A lower bound worked in full for singlet PH₂⁺ with P–H1 at 1.7 Å, (4e, 4o)

The model geometry, chosen for the singlet, is C2v, with these bond lengths in Å: each P–H 1.44. Angle: H1–P–H2 92°. From there P–H1 is set to 1.7 Å, the pieces moving rigidly. H is the Coulomb Hamiltonian of 4 electrons in the 4 natural orbitals of a ¹A′ CASSCF/def2-SVP solution, with 6 inner orbitals (5 a′, 1 a″) kept full.

Orbitals (Cs labels; main atomic weights):
1 (a′): σ(P–H1); P 3s 34%, H1 1s 31%, P 3p 30%
2 (a′): on P; P 3p 53%, P 3s 33%
3 (a″): P 3pπ
4 (a′): σ*(P–H1); H1 1s 55%, P 3p 40%

With E_pq = Σ_σ a†_pσ a_qσ, and leaving out the constant energy of the nuclei and inner orbitals, H = Σ h_pq E_pq + ½ Σ (pq|rs)(E_pq E_rs − δ_qr E_ps). The integrals below, rounded to whole millihartrees (mEh), define this finite model, whose lower bounds say nothing about the continuum. Those not related to them by permutation symmetry are zero.
h₁₁ = −2092, h₂₂ = −1892, h₃₃ = −1725, h₄₄ = −1527, h₁₂ = 88, h₁₄ = −115, h₂₄ = 4
(11|11) = 512, (22|22) = 460, (33|33) = 535, (44|44) = 526, (11|22) = 375, (11|33) = 383, (11|44) = 480, (22|33) = 458, (22|44) = 375, (33|44) = 352
(12|12) = 65, (13|13) = 41, (14|14) = 107, (23|23) = 88, (24|24) = 77, (34|34) = 14
(11|12) = 31, (11|14) = 18, (11|24) = −53, (12|14) = −50, (12|22) = −49, (12|24) = −45, (12|33) = −74, (12|44) = 57, (13|23) = −49, (13|34) = 11, (14|22) = 25, (14|24) = 51, (14|33) = 70, (14|44) = −50, (22|24) = 45, (23|34) = 3, (24|33) = 50, (24|44) = −69

Enclose its lowest singlet energy E by a trial state and a certificate short enough to check.

Energy bounds are rounded outwards (lower ones down, upper ones up), and floors on eigenvalues and the certificate's constant are rounded down. Gaps come from the printed energies.

The determinant Φ with occupations |2200⟩ has E₀ = 2h₁₁ + 2h₂₂ + (11|11) + (22|22) + 4(11|22) − 2(12|12) = −5626. These orthogonal functions have its spin:
E₃₂²Φ/2, with coupling to Φ (23|23) = 88, lies −2h₂₂ + 2h₃₃ − (22|22) + (33|33) − 4(11|22) + 4(11|33) + 2(12|12) − 2(13|13) = 489 above it
E₄₁²Φ/2, with coupling to Φ (14|14) = 107, lies −2h₁₁ + 2h₄₄ − (11|11) + (44|44) − 4(11|22) + 4(22|44) + 2(12|12) − 2(24|24) = 1120 above it
E₄₁E₄₂Φ, with squared norm 2 and coupling to Φ 2(14|24) = 102
E₄₂²Φ/2, with coupling to Φ (24|24) = 77
E₃₁E₃₂Φ, with squared norm 2 and coupling to Φ 2(13|23) = −98
On Φ and these, H − E₀ has the lower triangle [0; 88, 489; 107, 0, 1120; 102, 0, −204, 2160; 77, 14, 65, −364, 1132; −98, −40, 0, 28, 0, 1440]. The coefficients 1, −0.16, −0.1, −0.07, −0.08, 0.06 give E ≤ −5626 − 46.1904/1.059 ≤ −5669.61. Full CI, which is numerically exact, gives E ≤ −5672.042, so the correlation energy E₀ − E is 46.042 mEh.

On 4 electrons, H is a sum over pairs of K = (h + h′)/3 + v, where h and h′ act on the pair's two electrons and v is their repulsion. A singlet has on average 3 singlet and 3 triplet pairs. Each costs at least K's lowest eigenvalue for its spin (the D condition). The normalized pair 11 has 2×(−2092)/3 + 512 = −882.7, and 12 has (−2092 − 1892)/3 + 375 ± 65. Here are K's blocks, as rounded lower triangles, each with a floor on its eigenvalues that was proved by exact elimination.
Singlet 11, 12, 14, 22, 24, 33, 44: [−882.7; 85.3, −888.0; −28.8, −101.7, −619.3; 65.0, −27.8, −63.6, −801.3; −70.7, −58.3, 137.3, 65.5, −687.7; 41.0, −69.3, 15.6, 88.0, 4.2, −615.0; 107.0, 72.1, −124.9, 77.0, −95.7, 14.0, −492.0] ≥ −1020.1
Singlet 13, 23, 34: [−848.3; −93.7, −659.7; 42.7, 54.3, −718.0] ≥ −906.6
Triplet 12, 14, 24: [−1018.0; −1.7, −833.3; −31.7, 35.3, −841.7] ≥ −1023.7
Triplet 13, 23, 34: [−930.3; 4.3, −835.7; −20.7, −48.3, −746.0] ≥ −932.7
So E ≥ −3×1020.1 − 3×1023.7 = −6131.4, a gap of 998% of the correlation energy.

Holes give the Q condition. The full shell has the Fock elements F₁₁ = −2092 + 512 + 2×375 − 65 + 2×383 − 41 + 2×480 − 107 = 683, F₂₂ = −1892 + 460 + 2×375 − 65 + 2×458 − 88 + 2×375 − 77 = 754, F₃₃ = −1725 + 535 + 2×383 − 41 + 2×458 − 88 + 2×352 − 14 = 1053, F₄₄ = −1527 + 526 + 2×480 − 107 + 2×375 − 77 + 2×352 − 14 = 1215, F₁₂ = 34, F₁₄ = 77 and F₂₄ = 21, and the energy tr(h + F) = −3531. Its 4 holes have −F for h and the same repulsion, and form 3 singlet and 3 triplet pairs.
Singlet 11, 12, 14, 22, 24, 33, 44: [56.7; 27.8, −39.0; −10.8, −110.0, −45.7; 65.0, −85.3, −63.6, −42.7; −70.7, −45.7, 96.7, 53.7, −204.3; 41.0, −69.3, 15.6, 88.0, 4.2, −167.0; 107.0, 72.1, −107.0, 77.0, −107.5, 14.0, −284.0] ≥ −396.0
Singlet 13, 23, 34: [−154.7; −134.3, −56.3; 55.3, 46.0, −390.0] ≥ −420.1
Triplet 12, 14, 24: [−169.0; −10.0, −259.7; −44.3, −5.3, −358.3] ≥ −368.8
Triplet 13, 23, 34: [−236.7; −36.3, −232.3; −33.3, −40.0, −418.0] ≥ −434.5
So E ≥ −3531 − 3×420.1 − 3×434.5 = −6094.8, a gap of 918%.

Subtracting squares first does better. Let γ_pq = ⟨E_pq⟩ and Γ_pq,rs = Σ_στ ⟨a†_pσ a†_qτ a_sτ a_rσ⟩ = Γ_qp,sr = Γ_rs,pq in a real state, so that ⟨H⟩ = Σ h_pq γ_pq + ½ Σ (pr|qs) Γ_pq,rs. ‖B‖² is ⟨B†B⟩ summed over any spin components, P†_pq = a†_p↑a†_q↓ + a†_q↑a†_p↓ (one term if p = q), T†_pq creates a normalized triplet pair, and σ_pq = a†_p σ a_q with Pauli's matrices.
s₁ = ‖P†₁₁ + 0.93P†₂₂ + 0.22P†₃₃ + 0.19P†₄₄‖² = 1.9494 − γ₁₁ − 0.8649γ₂₂ − 0.0484γ₃₃ − 0.0361γ₄₄ + 0.5Γ₁₁,₁₁ + 0.43245Γ₂₂,₂₂ + 0.0242Γ₃₃,₃₃ + 0.01805Γ₄₄,₄₄ + 0.93Γ₁₁,₂₂ + 0.22Γ₁₁,₃₃ + 0.19Γ₁₁,₄₄ + 0.2046Γ₂₂,₃₃ + 0.1767Γ₂₂,₄₄ + 0.0418Γ₃₃,₄₄
s₂ = ‖T†₁₄ − 0.45T†₁₂‖² = 3.6075 − 1.80375γ₁₁ − 0.30375γ₂₂ − 1.5γ₄₄ + 1.35γ₂₄ + 0.10125Γ₁₂,₁₂ − 0.10125Γ₁₂,₂₁ + 0.5Γ₁₄,₁₄ − 0.5Γ₁₄,₄₁ − 0.45Γ₁₂,₁₄ + 0.45Γ₁₂,₄₁
s₃ = ‖σ₁₂ + 0.47σ₂₁ − 0.29σ₁₁‖² = 0.915γ₁₁ + 3γ₂₂ − 1.74γ₁₂ − 0.2523Γ₁₁,₁₁ − 2.4418Γ₁₂,₁₂ − 1.2209Γ₁₂,₂₁ + 2.5578Γ₁₁,₁₂ − 2.82Γ₁₁,₂₂
s₄ = ‖P†₁₂ − 0.91P†₂₂ − 0.45P†₂₄ − 0.35P†₃₃‖² = 3.3556 − γ₁₁ − 2.0306γ₂₂ − 0.1225γ₃₃ − 0.2025γ₄₄ + 1.82γ₁₂ + 0.9γ₁₄ − 0.819γ₂₄ + Γ₁₂,₁₂ + Γ₁₂,₂₁ + 0.41405Γ₂₂,₂₂ + 0.2025Γ₂₄,₂₄ + 0.2025Γ₂₄,₄₂ + 0.06125Γ₃₃,₃₃ − 1.82Γ₁₂,₂₂ − 0.9Γ₁₂,₂₄ − 0.7Γ₁₂,₃₃ − 0.9Γ₁₂,₄₂ + 0.819Γ₂₂,₂₄ + 0.3185Γ₂₂,₃₃ + 0.315Γ₂₄,₃₃
s₅ = ‖P†₁₄ − 0.86P†₁₂ − 0.73P†₂₂ − 0.18P†₄₄‖² = 4.0445 − 1.7396γ₁₁ − 1.2725γ₂₂ − 1.0324γ₄₄ − 1.2556γ₁₂ + 0.36γ₁₄ + 1.72γ₂₄ + 0.7396Γ₁₂,₁₂ + 0.7396Γ₁₂,₂₁ + Γ₁₄,₁₄ + Γ₁₄,₄₁ + 0.26645Γ₂₂,₂₂ + 0.0162Γ₄₄,₄₄ − 1.72Γ₁₂,₁₄ + 1.2556Γ₁₂,₂₂ − 1.72Γ₁₂,₄₁ + 0.3096Γ₁₂,₄₄ − 1.46Γ₁₄,₂₂ − 0.36Γ₁₄,₄₄ + 0.1314Γ₂₂,₄₄
s₆ = ‖P†₂₃ − 0.64P†₁₃‖² = 2.8192 − 0.4096γ₁₁ − γ₂₂ − 1.4096γ₃₃ + 1.28γ₁₂ + 0.4096Γ₁₃,₁₃ + 0.4096Γ₁₃,₃₁ + Γ₂₃,₂₃ + Γ₂₃,₃₂ − 1.28Γ₁₃,₂₃ − 1.28Γ₁₃,₃₂
s₇ = ‖σ₁₁ + 0.74σ₂₂ + 0.07σ₄₄‖² = 3γ₁₁ + 1.6428γ₂₂ + 0.0147γ₄₄ − 3Γ₁₁,₁₁ − 1.48Γ₁₂,₁₂ − 2.96Γ₁₂,₂₁ − 0.14Γ₁₄,₁₄ − 0.28Γ₁₄,₄₁ − 1.6428Γ₂₂,₂₂ − 0.1036Γ₂₄,₂₄ − 0.2072Γ₂₄,₄₂ − 0.0147Γ₄₄,₄₄
s₈ = ‖P†₁₁ − 0.32P†₁₄ − 0.32P†₂₄ + 0.13P†₄₄‖² = 1.4265 − 1.1024γ₁₁ − 0.1024γ₂₂ − 0.2217γ₄₄ − 0.2048γ₁₂ + 0.7232γ₁₄ + 0.0832γ₂₄ + 0.5Γ₁₁,₁₁ + 0.1024Γ₁₄,₁₄ + 0.1024Γ₁₄,₄₁ + 0.1024Γ₂₄,₂₄ + 0.1024Γ₂₄,₄₂ + 0.00845Γ₄₄,₄₄ − 0.64Γ₁₁,₁₄ − 0.64Γ₁₁,₂₄ + 0.13Γ₁₁,₄₄ + 0.2048Γ₁₄,₂₄ + 0.2048Γ₁₄,₄₂ − 0.0832Γ₁₄,₄₄ − 0.0832Γ₂₄,₄₄
s₉ = ‖σ₄₄ − 0.05σ₁₁ − 0.04σ₂₂‖² = 0.0075γ₁₁ + 0.0048γ₂₂ + 3γ₄₄ − 0.0075Γ₁₁,₁₁ − 0.004Γ₁₂,₁₂ − 0.008Γ₁₂,₂₁ + 0.1Γ₁₄,₁₄ + 0.2Γ₁₄,₄₁ − 0.0048Γ₂₂,₂₂ + 0.08Γ₂₄,₂₄ + 0.16Γ₂₄,₄₂ − 3Γ₄₄,₄₄
s₁₀ = ‖P†₁₄ − 0.39P†₂₄ + 0.19P†₁₁ + 0.07P†₄₄‖² = 2.3452 − 1.0361γ₁₁ − 0.1521γ₂₂ − 1.157γ₄₄ + 0.78γ₁₂ − 0.52γ₁₄ + 0.0546γ₂₄ + 0.01805Γ₁₁,₁₁ + Γ₁₄,₁₄ + Γ₁₄,₄₁ + 0.1521Γ₂₄,₂₄ + 0.1521Γ₂₄,₄₂ + 0.00245Γ₄₄,₄₄ + 0.38Γ₁₁,₁₄ − 0.1482Γ₁₁,₂₄ + 0.0133Γ₁₁,₄₄ − 0.78Γ₁₄,₂₄ − 0.78Γ₁₄,₄₂ + 0.14Γ₁₄,₄₄ − 0.0546Γ₂₄,₄₄

In ⟨H⟩ − 132s₁ − 36s₂ − 23s₃ − 91s₄ − 57s₅ − 102.1s₆ − 14.3s₇ − 123s₈ − 59.5s₉ − 2s₁₀, these coefficients change:
constant: −1.9494×132 − 3.6075×36 − 3.3556×91 − 4.0445×57 − 2.8192×102.1 − 1.4265×123 − 2.3452×2 ≥ −1391.08
γ₁₁: −2092 + 132 + 1.80375×36 − 0.915×23 + 91 + 1.7396×57 + 0.4096×102.1 − 3×14.3 + 1.1024×123 − 0.0075×59.5 + 1.0361×2 ≈ −1589.81
γ₂₂: −1892 + 0.8649×132 + 0.30375×36 − 3×23 + 2.0306×91 + 1.2725×57 + 102.1 − 1.6428×14.3 + 0.1024×123 − 0.0048×59.5 + 0.1521×2 ≈ −1487.36
γ₃₃: −1725 + 0.0484×132 + 0.1225×91 + 1.4096×102.1 ≈ −1563.54
γ₄₄: −1527 + 0.0361×132 + 1.5×36 + 0.2025×91 + 1.0324×57 − 0.0147×14.3 + 0.2217×123 − 3×59.5 + 1.157×2 ≈ −1540.09
γ₁₂: 176 + 1.74×23 − 1.82×91 + 1.2556×57 − 1.28×102.1 + 0.2048×123 − 0.78×2 ≈ 14.91
γ₁₄: −230 − 0.9×91 − 0.36×57 − 0.7232×123 + 0.52×2 ≈ −420.33
γ₂₄: 8 − 1.35×36 + 0.819×91 − 1.72×57 − 0.0832×123 − 0.0546×2 ≈ −74.45
Γ₁₁,₁₁: 256 − 0.5×132 + 0.2523×23 + 3×14.3 − 0.5×123 + 0.0075×59.5 − 0.01805×2 ≈ 177.61
Γ₁₂,₁₂: 375 − 0.10125×36 + 2.4418×23 − 91 − 0.7396×57 + 1.48×14.3 + 0.004×59.5 ≈ 315.76
Γ₁₂,₂₁: 65 + 0.10125×36 + 1.2209×23 − 91 − 0.7396×57 + 2.96×14.3 + 0.008×59.5 ≈ 6.37
Γ₁₃,₁₃: 383 − 0.4096×102.1 ≈ 341.18
Γ₁₃,₃₁: 41 − 0.4096×102.1 ≈ −0.82
Γ₁₄,₁₄: 480 − 0.5×36 − 57 + 0.14×14.3 − 0.1024×123 − 0.1×59.5 − 2 ≈ 386.46
Γ₁₄,₄₁: 107 + 0.5×36 − 57 + 0.28×14.3 − 0.1024×123 − 0.2×59.5 − 2 ≈ 45.51
Γ₂₂,₂₂: 230 − 0.43245×132 − 0.41405×91 − 0.26645×57 + 1.6428×14.3 + 0.0048×59.5 ≈ 143.83
Γ₂₃,₂₃: 458 − 102.1 = 355.9
Γ₂₃,₃₂: 88 − 102.1 = −14.1
Γ₂₄,₂₄: 375 − 0.2025×91 + 0.1036×14.3 − 0.1024×123 − 0.08×59.5 − 0.1521×2 ≈ 340.39
Γ₂₄,₄₂: 77 − 0.2025×91 + 0.2072×14.3 − 0.1024×123 − 0.16×59.5 − 0.1521×2 ≈ 39.12
Γ₃₃,₃₃: 267.5 − 0.0242×132 − 0.06125×91 ≈ 258.73
Γ₄₄,₄₄: 263 − 0.01805×132 − 0.0162×57 + 0.0147×14.3 − 0.00845×123 + 3×59.5 − 0.00245×2 ≈ 437.36
Γ₁₁,₁₂: 62 − 2.5578×23 ≈ 3.17
Γ₁₁,₁₄: 36 + 0.64×123 − 0.38×2 = 113.96
Γ₁₁,₂₂: 65 − 0.93×132 + 2.82×23 = 7.1
Γ₁₁,₂₄: −100 + 0.64×123 + 0.1482×2 ≈ −20.98
Γ₁₁,₃₃: 41 − 0.22×132 = 11.96
Γ₁₁,₄₄: 107 − 0.19×132 − 0.13×123 − 0.0133×2 ≈ 65.9
Γ₁₂,₁₄: −106 + 0.45×36 + 1.72×57 = 8.24
Γ₁₂,₂₂: −98 + 1.82×91 − 1.2556×57 ≈ −3.95
Γ₁₂,₂₄: −90 + 0.9×91 = −8.1
Γ₁₂,₃₃: −98 + 0.7×91 = −34.3
Γ₁₂,₄₁: −100 − 0.45×36 + 1.72×57 = −18.16
Γ₁₂,₄₂: 50 + 0.9×91 = 131.9
Γ₁₂,₄₄: 102 − 0.3096×57 ≈ 84.35
Γ₁₃,₂₃: −148 + 1.28×102.1 ≈ −17.31
Γ₁₃,₃₂: −98 + 1.28×102.1 ≈ 32.69
Γ₁₄,₂₂: −90 + 1.46×57 = −6.78
Γ₁₄,₂₄: 114 − 0.2048×123 + 0.78×2 ≈ 90.37
Γ₁₄,₄₂: 102 − 0.2048×123 + 0.78×2 ≈ 78.37
Γ₁₄,₄₄: −100 + 0.36×57 + 0.0832×123 − 0.14×2 ≈ −69.53
Γ₂₂,₂₄: 90 − 0.819×91 ≈ 15.47
Γ₂₂,₃₃: 88 − 0.2046×132 − 0.3185×91 ≈ 32.01
Γ₂₂,₄₄: 77 − 0.1767×132 − 0.1314×57 ≈ 46.19
Γ₂₄,₃₃: 6 − 0.315×91 ≈ −22.67
Γ₂₄,₄₄: −138 + 0.0832×123 + 0.0546×2 ≈ −127.66
Γ₃₃,₄₄: 14 − 0.0418×132 ≈ 8.48
Sharing each, unrounded, among its equal moments gives new integrals, and a new K.
Singlet 11, 12, 14, 22, 24, 33, 44: [−704.65; 5.76, −703.59; −18.49, −17.37, −611.33; 7.10, 0.72, −4.79, −703.92; −14.84, −8.16, 86.85, −6.61, −629.64; 11.96, −24.25, 15.56, 32.01, −16.03, −524.90; 65.90, 59.65, −148.24, 46.19, −107.82, 8.48, −152.01] ≥ −713.50
Singlet 13, 23, 34: [−710.76; 10.17, −675.17; 10.94, 40.59, −668.54] ≥ −713.48
Triplet 12, 14, 24: [−716.33; 0.79, −702.35; 0.06, 8.49, −707.87] ≥ −716.44
Triplet 13, 23, 34: [−709.12; −22.51, −646.97; 11.06, −34.59, −696.54] ≥ −716.43
So E ≥ −1391.08 − 3×713.50 − 3×716.44 = −5680.90, a gap of 19%, and with the short trial state −5680.90 ≤ E ≤ −5669.61.

What each square buys, with the weights optimized afresh each time:
square | E ≥ with those up to it | E ≥ with all but it
s₁ | −6039 | −5880
s₂ | −5978 | −5699.9
s₃ | −5943 | −5812.6
s₄ | −5818.9 | −5889
s₅ | −5784.3 | −5767.0
s₆ | −5743.7 | −5763.4
s₇ | −5723.2 | −5723.7
s₈ | −5694.8 | −5723.2
s₉ | −5680.6 | −5694.8
s₁₀ | −5680.4 | −5680.6

A semidefinite program over all squares of aa, a†a† and a†a (DQG) certifies −5672.618 (a gap of 1.3%, in 0.02 s). Adding T1 and T2′, the sums of two squares of cubic operators whose three-electron terms cancel, gives −5672.043 (exact but for rounding).